Closed-form bounds for a C₂₀H₁₄ hydrocarbon with four hexagons in the Hubbard model

The molecule is C₂₀H₁₄, with the SMILES C=C1C=CC2=C(C1=C)C1=CC=CC=C1C1=CC=CC=C12. Its 20 carbons, numbered in that order, have one π orbital each, and the 23 bonds are 1–2–…–8, 9–10–…–20, 2–7, 5–20, 6–9, 9–14 and 15–20. The Hamiltonian is H = −t Σ hᵢⱼ + U Σ nᵢ↑nᵢ↓, where hᵢⱼ = Σσ (c†ᵢσ cⱼσ + h.c.) hops along a bond. Here t = 1 and U = 4, so energies are in units of t.

We bracket E₀, the lowest energy of this finite lattice model with 20 π electrons, from the bond graph and its spectrum. Working figures are rounded, while bounds come from interval arithmetic.

Bounds are rounded outwards (lower ones down, upper ones up), and working figures to the nearest. Gaps and percentages come from the printed bounds, and a percentage after “at least” is rounded down.

The graph is bipartite, with the 10 atoms 1, 3, 5, 7, 9, 11, 13, 15, 17 and 19 on one sublattice and 10 on the other, so by Lieb's theorem the ground state has spin 0. Its adjacency matrix A has no zero eigenvalues, and the eigenvalues are ±x, where y = x² solves y¹⁰ − 23y⁹ + 219y⁸ − … + 25 = 0. So x = 2.5592, 2.1088, 1.9707, 1.5095, 1.3576, 1.3069, 1, 0.8067, 0.7442 and 0.2924. Dropping the repulsion gives E₀ ≥ −2Σx ≥ −27.312.

Langer and Mattis's bound splits H − 20 by spin, into two copies of Tσ + Σsᵢ(nᵢσ − ½), where Tσ is one spin's hopping and sᵢ = 2nᵢ,−σ − 1 = ±1 is conserved. With s the diagonal matrix of those signs, each is at least −½tr√(A² + 1 − (As + sA)). Changing sign on one sublattice reverses only the last term, so by concavity it can be dropped:
E₀ ≥ 20 − tr√(A² + 1) ≈ 20 − 2(2.7476 + 2.3339 + 2.2099 + 1.8107 + 1.6861 + 1.6456 + 1.4142 + 1.2848 + 1.2465 + 1.0419) = −14.8424, and the certified bound is E₀ ≥ −14.843.

Counting closed walks avoids the eigenvalues. From tr A² = 46, Jensen's inequality gives E₀ ≥ 20 − 20√(23/10 + 1) ≥ −16.332. The graph has 23 bonds, 34 two-bond paths, 51 three-bond paths, eight three-armed stars and four 6-cycles, so tr A⁴ = 2×23 + 4×34 = 182 and tr A⁶ = 2×23 + 12×34 + 6×51 + 12×8 + 12×4 = 904. The Gauss rule with these moments of y = x² has nodes at the roots of 127y² − 809y + 705, 1.042 and 5.328, with weights 14.130 and 5.870. It can only overestimate √(y + 1), whose fourth derivative is negative, so E₀ ≥ −14.958, which recovers 92% of the 1.489 that Jensen lost.

For upper bounds, let the two spins fill the negative levels of −A with opposite staggered potentials ±Δ. At Δ = 1.5, with ω = √(x² + Δ²), each eigenvalue ±x contributes −x²/ω to the hopping energy and Δ/ω to the total staggered moment.

x | eigenvalues | ω | x²/ω | Δ/ω
2.5592 | 2 | 2.9664 | 2.2079 | 0.5057
2.1088 | 2 | 2.5879 | 1.7184 | 0.5796
1.9707 | 2 | 2.4766 | 1.5681 | 0.6057
1.5095 | 2 | 2.1280 | 1.0708 | 0.7049
1.3576 | 2 | 2.0231 | 0.9110 | 0.7414
1.3069 | 2 | 1.9895 | 0.8585 | 0.7540
1.0000 | 2 | 1.8028 | 0.5547 | 0.8320
0.8067 | 2 | 1.7032 | 0.3821 | 0.8807
0.7442 | 2 | 1.6745 | 0.3307 | 0.8958
0.2924 | 2 | 1.5282 | 0.0559 | 0.9815

The hopping energy is −19.3162, and the moment per atom is m = 0.74813. Each atom's double occupancy is (1 − mᵢ²)/4, and uneven moments only lower the total, so this spin-density wave's repulsion is at most 20(1 − m²) ≈ 8.8060, and E₀ ≤ −10.510. A self-consistent unrestricted determinant reaches −10.574, with |n↑ − n↓| = 0.88 (1, 8), 0.77 (3, 4), 0.76 (10, 11, 12, 13, 16, 17, 18, 19), 0.68 (2, 5, 6, 7, 14, 15, 20) and 0.67 (9) on the atoms in brackets.

A product of singlets puts the six-electron ground state on the hexagons {2, 3, 4, 5, 6, 7}, {9, 10, 11, 12, 13, 14} and {15, 16, 17, 18, 19, 20} (at most −3.6687 each), and leaves one electron on each of atoms 1 and 8. The other five bonds average to zero, so E₀ ≤ −11.006.

With the product of singlets, −14.843 ≤ E₀ ≤ −11.006, a gap of 35% of that state's binding energy from separate atoms. A matrix-product state of bond dimension 200 reaches −12.852, so at least 48% of that gap is on the upper side. Redoing the closed-form constructions at other U, with Δ retuned (to 0, the free determinant, for U ≤ 1), gives:

U | E₀ ≥ | ≤ spin-density wave | ≤ product of singlets | gap to the best of these
0.5 | −24.974 | −24.811 | −21.825 | 0.66%
1 | −22.936 | −22.311 | −19.803 | 2.8%
2 | −19.575 | −17.317 | −16.228 | 13%
8 | −9.645 | −5.608 | −6.144 | 57%
16 | −5.441 | −2.856 | −3.180 | 71%